He⁺ in a hard sphere with an electric field

In atomic units and without spin, H = ½p² − 2/r + 0.6z in the continuum ball r < 3, with ψ = 0 at its wall. Enclose E, the lowest level with L_z = 0. Levels are counted within that sector.

Bounds are rounded outwards (lower ones and floors down, upper ones up). Gaps come from the printed numbers.

Split off U = 0.6z, which is at least −1.8 in the ball. The rest separates, and local energies bound its first levels:
level | orbital | at least | with U = −1.8
1 | 1s | −1.998 | −3.798
2 | 2p | −0.223 | −2.023
3 | 2s | 0.050 | −1.750
4 | 3d | 0.721 | −1.079
5 | 4f | 1.686 | −0.114

Try f = (3 − r)Y(0, 0), where Y(ℓ, m) are normalized spherical harmonics with Condon–Shortley signs.
  zY(0, 0) = r[(√3/3)Y(1, 0)], and ⟨r⟩ = 3/2.
With ⟨½p²⟩ = 5/9 and ⟨1/r⟩ = 5/6, E ≤ 5/9 − 5/3 ≤ −1.111, and the variance is 1.667. Temple's bound E ≥ ⟨H⟩ − variance/(ρ − ⟨H⟩) needs a floor ρ under level 2 but above ⟨H⟩, and −2.023 is too low.

To raise it, replace U by sU − 1.8(1 − s), so that every level rises with s. A floor ρ for one level then stays valid at larger s. There, each negative root of (H − ρ)v = μ(H − ρ)²v in a basis gives a floor ρ + 1/μ for one of the levels below (Lehmann). With 105 polynomials, and each s chosen beforehand from their Ritz values:
s | floor used | new floors, from level 1 | seconds, given the matrices
0.5 | −0.114 for level 5 | −2.909, −1.308, −0.746, −0.218 | 0.004
0.75 | −0.218 for level 4 | −2.474, −1.012, −0.250 | 0.005
1 | −0.250 for level 3 | −2.046, −0.731 | 0.005
With ρ = −0.731 as the floor for level 2, the single function f gives E ≥ −1.1111 − 1.667/0.3801 ≥ −5.5. Four orthogonal functions, each normalized, do better:
function | row of H | row of H² | coefficient
(3 − r)Y(0, 0) | −1.111, 0.882, 0.555, 0 | 2.901, −1.756, −0.324, 0.681 | 10
(3 − r)(r − 3/2)Y(0, 0) | 0.882, 0, 0.367, 0.474 | −1.756, 5.027, 0.939, 1.929 | −1
r(3 − r)Y(1, 0) | 0.555, 0.367, 0, 0.689 | −0.324, 0.939, 1.501, 3.054 | −6
r(3 − r)(r − 15/8)Y(1, 0) | 0, 0.474, 0.689, 2.133 | 0.681, 1.929, 3.054, 13.272 | 1
That mixture has ⟨H⟩ ≈ −198.019/138 ≈ −1.435, ⟨H²⟩ ≈ 420.817/138 ≈ 3.049 and variance 0.990, so −2.9 ≤ E ≤ −1.4.

Lehmann's lower bound is Temple's for the best mixture. Here it and Ritz's upper bound use polynomials in r, x, y and z that vanish at the wall, and Δ ≈ 1.32 is the distance to level 2.
degree | functions | Lehmann from −2.023 | Lehmann from −0.731 | Ritz | gap/Δ | seconds, given the matrices
1 | 1 | no bound | −5.5 | −1.1 | 3.3 | 0.004
2 | 3 | no bound | −3.2 | −1.6 | 1.2 | 0.004
3 | 6 | no bound | −2.60 | −1.93 | 0.51 | 0.004
4 | 10 | −98 | −2.21 | −2.02 | 0.14 | 0.003
5 | 15 | −5.4 | −2.073 | −2.044 | 0.022 | 0.004
7 | 28 | −2.060 | −2.04617 | −2.04594 | 1.7e-4 | 0.004
9 | 45 | −2.045975 | −2.04594738 | −2.04594690 | 3.6e-7 | 0.005

The best function has ⟨z⟩ ≈ −0.175 (f has 0), and its largest weights are 0.9709 on Y(0, 0), 0.0282 on Y(1, 0), 8.6e-4 on Y(2, 0), 2.1e-5 on Y(3, 0) and 3.6e-7 on Y(4, 0) (uncertified).

Scaling the applied field:
factor | steps in s | level 2's floor before | after | lower | upper
0.1 | 0 | −0.403 | −0.403 | −1.99757 | −1.99756
0.3 | 1 | −0.763 | −0.303 | −2.00125 | −2.00124
0.7 | 2 | −1.483 | −0.653 | −2.02021 | −2.02020
1 | 3 | −2.023 | −0.731 | −2.04595 | −2.04594
1.3 | 3 | −2.563 | −0.946 | −2.08407 | −2.08406